Hydrogen in a spherical cavity with a metal wall: local-energy bounds

In atomic units, H = −½∇² − 1/r + 0.1 − 5/(100 − r²) acts in the 3D continuum region r < 10, with ψ = 0 at r = 10. The last two terms are the potentials of the charge that the nucleus and the electron induce on the grounded wall. Bound E, the lowest level with ℓ = 3, from both sides. Levels are counted within that sector.

Bounds are rounded outwards (lower ones down, upper ones up). Gaps come from the printed numbers.

Put r = 10x and write the radial function as r³ f(x). On 0 < x < 1,
  Hf = [−(x − x³)f″ − (8 − 8x²)f′ − (20 − 10x − 20x² + 20x³)f]/(200x − 200x³).
The boundary condition is f(1) = 0. If f > 0 inside, E lies between the extremes of the local energy e = Hf/f (Barta). For e to stay finite, f needs f′(0) = −(5/2)f(0) (the cusp) and f″(1) = −3f′(1).

For f = a₀ + a₁x + a₂x² + a₃x³ that means 5a₀ + 2a₁ = 0, a₀ + a₁ + a₂ + a₃ = 0 and 3a₁ + 8a₂ + 15a₃ = 0, so f = 14 − 35x + 30x² − 9x³ = (1 − x)(14 − 21x + 9x²). Then e = (15 − 4x − 21x² + 9x³)/(140 − 70x − 120x² + 90x³), which is least at x = 1 and greatest near x = 0.23, so −0.025 ≤ E ≤ 0.111.

Degree 4 allows:
  f = (1 − x)(18 − 27x + 18x² − 5x³) = 18 − 45x + 45x² − 23x³ + 5x⁴,
  f′ = −45 + 90x − 69x² + 20x³,
  f″ = 90 − 138x + 60x²,
  (200x − 200x³)·Hf = 270x − 660x² + 240x³ + 780x⁴ − 1090x⁵ + 560x⁶ − 100x⁷,
  e = (27 − 12x − 27x² + 36x³ − 10x⁴)/(360 − 180x − 180x² + 260x³ − 100x⁴).
Expand both polynomials in x^j(1 − x)^(4 − j):
j | numerator | denominator | ratio
0 | 27 | 360 | 0.0750
1 | 96 | 1260 | 0.0762
2 | 99 | 1440 | 0.0688
3 | 54 | 800 | 0.0675
4 | 14 | 160 | 0.0875
The denominators are positive, so f has no other zero and e is a weighted mean of the ratios. Rows 3 and 4 prove 0.0675 ≤ E ≤ 0.0875. Subdivision sharpens that to 0.0718 ≤ E ≤ 0.0875, with e least near x = 0.58.

Degree 5 does better:
  f = (1 − x)(28 − 42x + 28x² − 9x³ + x⁴) = 28 − 70x + 70x² − 37x³ + 10x⁴ − x⁵,
  f′ = −70 + 140x − 111x² + 40x³ − 5x⁴,
  f″ = 140 − 222x + 120x² − 20x³,
  (200x − 200x³)·Hf = 420x − 990x² + 300x³ + 1180x⁴ − 1580x⁵ + 870x⁶ − 220x⁷ + 20x⁸,
  e = (42 − 15x − 42x² + 49x³ − 18x⁴ + 2x⁵)/(560 − 280x − 280x² + 380x³ − 160x⁴ + 20x⁵).
Expand both polynomials in x^j(1 − x)^(5 − j):
j | numerator | denominator | ratio
0 | 42 | 560 | 0.07500
1 | 195 | 2520 | 0.07738
2 | 318 | 4200 | 0.07571
3 | 253 | 3460 | 0.07312
4 | 104 | 1440 | 0.07222
5 | 18 | 240 | 0.07500
Rows 4 and 1, rounded outwards, prove 0.07222 ≤ E ≤ 0.07739. Subdivision sharpens that to 0.07350 ≤ E ≤ 0.07605, with e least near x = 0.80.

The next level in the sector is Δ ≈ 0.263 higher. Polynomials fitted to flatten e about a numerical solution's energy, checked exactly, give:
degree | lower | upper | gap/Δ | seconds
5 | 0.0730 | 0.0747 | 0.0065 | 0.01
7 | 0.07390 | 0.07403 | 4.9e-4 | 0.01
9 | 0.0739617 | 0.0739649 | 1.2e-5 | 0.01
11 | 0.073963267 | 0.073963343 | 2.9e-7 | 0.02

At E ≈ 0.073963 the eigenfunction's series begins 1 − 2.5x + 2.51x² − 1.27x³ + 0.0787x⁴ + 0.492x⁵, and f/28 begins 1 − 2.5x + 2.5x² − 1.32x³ + 0.357x⁴ − 0.0357x⁵. The printed f of degree 5 has ⟨r⟩ ≈ 7.004, against 7.009 for the eigenfunction (both uncertified). Its bounds are 0.0097 Δ apart, while its mean energy is only 3.5e-6 Δ above E (from unrounded values).

Local-energy bounds on the lowest level at four values of ℓ:
ℓ | lower | upper
0 | −0.45165 | −0.45164
1 | −0.09178 | −0.09177
2 | −0.00478 | −0.00477
3 | 0.07396 | 0.07397
So E lies above the lowest levels of ℓ = 0, 1 and 2.